The saturation field of the spin-1 Heisenberg chain with single-ion anisotropy and biquadratic exchange

Each site n ∈ ℤ has a spin Sₙ of length 1 (ħ = 1), and

H = H₀ − h Sᶻ_total, with H₀ = Σₙ [Sₙ·Sₙ₊₁ + 2 (Sᶻₙ)² − (Sₙ·Sₙ₊₁)²].

Bracket h_sat, the least h at which the polarized state is a ground state.

Bounds and percentage ranges are rounded outwards (lower ends down, upper ends up). Excesses come from the printed numbers.

The polarized state has ⟨H₀⟩ = 1 + 2 × 1 − 1 = 2 per site. A magnon (one spin lowered by a step) of momentum k costs h + T(k), with T(k) = −4 + 2 cos k.

With u = cos k, h + T = h + 2u − 4. This is h − 2 at k = 0 and h − 6 at k = π. Over all k, the largest root in h occurs at k = π. Below it a magnon lowers the energy, so h_sat ≥ h₁ = 6, where h + T = 2(u + 1).

N magnons that change H₀ by E prove h_sat ≥ −E/N. A site named twice is lowered twice. On Bloch sums of the magnon pairs S₁S₁, S₁S₂, S₁S₃ and S₁S₄ with momentum 0, H₀ changes by [[−8, 4, 0, 0], [4, −8, 2, 0], [0, 2, −8, 2], [0, 0, 2, −8]], with lowest level at most −12.5764, so h_sat ≥ 6.2882, above h₁. Each row below limits the span from the first magnon to the last, in sites, which cramps the larger N.

N | greatest span | states | momentum | mean span | h_sat ≥ | above h₁?
2 | 48 | 49 | 0 | 1.0 | 6.3094 | yes
3 | 24 | 324 | π | 6.3 | 6.2195 | yes
4 | 12 | 430 | 0 | 7.2 | 6.2732 | yes
5 | 8 | 378 | π | 6.3 | 6.1008 | yes
6 | 6 | 216 | 0 | 5.5 | 5.6088 | no

The two magnons favour S₁S₂ (44%), S₁S₁ (33%) and S₁S₃ (15%), with the rest spread over other configurations.

From above, H is the sum of the translates of

K = S₁·S₂ + (Sᶻ₁)² + (Sᶻ₂)² − (S₁·S₂)² − h[(1/2) (Sᶻ₁ + Sᶻ₂)],

whose polarized state lies below all its states with 1, 2, 3 and 4 magnons beyond h ≈ 6.000, 6.8284, 2.000 and 0.000, so h_sat ≤ 6.829. Longer runs of sites, and added terms that cancel between translates, give these upper bounds:

cluster | equal shares | best terms added | excess over 6.3094 | time
S₁S₂ | 6.829 | 6.829 | 8.2% | 0.03 s
S₁S₂S₃ | 7.298 | 6.562 | 4.0% | 0.05 s
S₁…S₄ | 7.282 | 6.450 | 2.2% | 0.09 s
S₁…S₅ | 7.176 | 6.392 | 1.3% | 0.3 s

So 6.3094 ≤ h_sat ≤ 6.392, which exceeds h₁ by 5.1 to 6.6%. The lower bound comes from the row with N = 2 and greatest span 48, and the upper from the row S₁…S₅, by separate certificates that are not printed.

With coupling g on (Sₙ·Sₙ₊₁)², and 2, 3 and 4 magnons kept within spans of only 32, 16 and 10 sites, which can understate or hide their binding:

g | h₁ | reached at | from 2 to 4 magnons | best upper bound on S₁…S₅
−0.25 | 6 | k = π | not needed | 6.0001
−0.5 | 6 | k = π | not needed | 6.0001
−1.5 | 6 | k = π | 7.3021 (N = 2) | 7.3436
−2 | 6 | k = π | 8.4347 (N = 2) | 8.4552
−3 | 6 | k = π | 10.8212 (N = 2) | 10.8285